Sturmian bounds for LiH₄⁶⁺ as a trigonal umbrella

Nucleus 1 (charge 1) is at (0,0,0); nuclei 2–4 (charge 1) are at height z = −0.6, 0.6 from the z axis, at azimuths 0°, 120° and 240°; nucleus 5 (charge 3) is at (0,0,0.6). They are held fixed. An electron in ℝ³, at distances r₁, …, r₅ from them, has H = −½Δ − 1/r₁ − 1/r₂ − 1/r₃ − 1/r₄ − 3/r₅ in atomic units. We enclose its ground energy E.

Bounds are rounded outwards (lower ones down, upper ones up), and the ratios Mv/v up for E's lower bound and down for its upper one. Gaps and percentages of −E come from the printed bounds.

The point group C₃v makes the sites within {2–4} equivalent. The table gives the distances Rᵢⱼ, the potential of the other charges Zⱼ, and ⟨H⟩ (rounded up) in each nucleus's own 1s orbital. Distances, overlaps and matrices are shown rounded, but used unrounded.
site | to 1 | to 2 | to 3 | to 4 | to 5 | Σ Zⱼ/Rᵢⱼ | 1s energy
1 | 0 | 0.849 | 0.849 | 0.849 | 0.6 | 8.54 | −5.42
2 | 0.849 | 0 | 1.04 | 1.04 | 1.34 | 5.34 | −4.59
5 | 0.6 | 1.34 | 1.34 | 1.34 | 0 | 3.90 | −8.27
Site 5 gives E ≤ −8.27, and merging all 7 units of charge gives E ≥ −24.5.

In the inner product of −½Δ + k²/2, k/rᵢ = Σₙ Pᵢₙ/n, where Pᵢₙ projects on the n² Sturmians of shell n about site i (hydrogen orbitals, all with exponent k). So H ≥ −k²/2 exactly when K = Σ ZᵢPᵢₙ/n is at most k (Birman–Schwinger). Past shell N, replacing 1/n by 1/(N+1) raises K and gives a lower bound on E, while replacing it by 0 gives an upper bound. As Σₙ Pᵢₙ = 1, either leaves a finite matrix.

For N = 1, K ≤ 3.5 + ½Σ ZᵢPᵢ₁, and that sum's nonzero eigenvalues are those of Mᵢⱼ = S(Rᵢⱼ)Zⱼ, with the overlap S(R) = (1+kR)e^(−kR). For a positive v, the top one lies between the least and greatest (Mv)ᵢ/vᵢ (Collatz–Wielandt). At k = 5.1, S(0.6) = 0.190, S(0.849) = 0.070, S(1.04) = 0.031 and S(1.34) = 0.0084. Here are M, with its columns summed over equivalent sites, and a v:
M | 1 | 2–4 | 5 | v | Mv/v
1 | 1 | 0.211 | 0.571 | 1 | 2.354
2 | 0.070 | 1.063 | 0.025 | 1 | 1.184
5 | 0.190 | 0.025 | 3 | 2 | 3.108
So K ≤ 3.5 + 3.108/2 ≤ 5.1, and E ≥ −13.005.
For the upper bound, K ≥ Σ ZᵢPᵢ₁. At k = 3.2, S(0.6) = 0.428, S(0.849) = 0.246, S(1.04) = 0.156 and S(1.34) = 0.072. Here are M, with its columns summed over equivalent sites, and a v:
M | 1 | 2–4 | 5 | v | Mv/v
1 | 1 | 0.738 | 1.284 | 1 | 3.568
2 | 0.246 | 1.311 | 0.217 | 0 | –
5 | 0.428 | 0.217 | 3 | 2 | 3.214
So K reaches 3.214 ≥ 3.2, and E ≤ −5.12.

More shells, with k tuned, give these bounds in interval arithmetic. Only functions invariant under C₃v are needed, as the ground state is positive.
N | functions | tail 7/(N+1) | lower | upper | gap/(−E) | time
1 | 3 | 7/2 | −12.7 | −5.3 | 86% | 30 ms
2 | 10 | 7/3 | −9.97 | −6.68 | 38% | 20 ms
3 | 22 | 7/4 | −9.12 | −7.71 | 16% | 20 ms
4 | 42 | 7/5 | −8.85 | −8.20 | 7.6% | 20 ms
6 | 110 | 1 | −8.69 | −8.45 | 2.8% | 40 ms
8 | 228 | 7/9 | −8.64 | −8.53 | 1.3% | 60 ms
12 | 664 | 7/13 | −8.613 | −8.573 | 0.47% | 0.4 s
16 | 1458 | 7/17 | −8.606 | −8.585 | 0.24% | 2.2 s
17 | 1725 | 7/18 | −8.605 | −8.587 | 0.21% | 3.2 s
From N = 8 to 17 the gap falls like N^−2.4. The upper bound passes site 5's −8.27 by N = 6. An uncertified Ritz calculation in 260 Gaussians gives −8.598.

A cut only misprices the weight beyond it. Here, uncertified, are the N = 17 trial state's weights ⟨Pᵢₙ⟩ in percent, the Gaussians' ⟨1/rᵢ⟩ = −∂E/∂Zᵢ, and the same derivative of the N = 2 lower bound.
site | n=1 | 2 | 3 | 4 | 5 | 6 | n>6 | ⟨1/rᵢ⟩ | at N=2
1 | 34.1 | 40.4 | 14.2 | 4.3 | 2.0 | 1.3 | 3.7 | 1.92 | 2.00
2 | 1.7 | 10.3 | 26.5 | 27.1 | 12.0 | 6.4 | 16.0 | 0.865 | 1.38
5 | 82.1 | 14.3 | 3.0 | 0.4 | 0.1 | <0.1 | 0.1 | 2.86 | 4.00
So ⟨−½Δ⟩ ≈ −8.598 + 1.92 + 3×0.865 + 3×2.86 ≈ 4.5. Cutting only some sites from 12 shells to 2 drops the lower bound from −8.613 to −9.789 for {2–4} (14% of −E), −8.679 for {1} (0.77%) and −8.622 for {5} (0.10%).

Multiplying every length by t, at N = 12, with the nuclear repulsion U ≥ 18.13/t:
t | E | gap/(−E) | E + U at least
0.25 | [−16.5329, −16.5274] | 0.033% | 55.9
0.5 | [−12.168, −12.156] | 0.099% | 24.0
0.75 | [−9.922, −9.899] | 0.23% | 14.2
1 | [−8.613, −8.573] | 0.47% | 9.51
1.25 | [−7.786, −7.721] | 0.84% | 6.71
1.5 | [−7.230, −7.135] | 1.3% | 4.85
2 | [−6.56, −6.38] | 2.8% | 2.50
E rises with t (Lieb–Simon), so each row's lower bound holds out to the next, starting from −24.5 at t = 0. That keeps E + U above Li²⁺'s −4.5 for all t ≤ 2.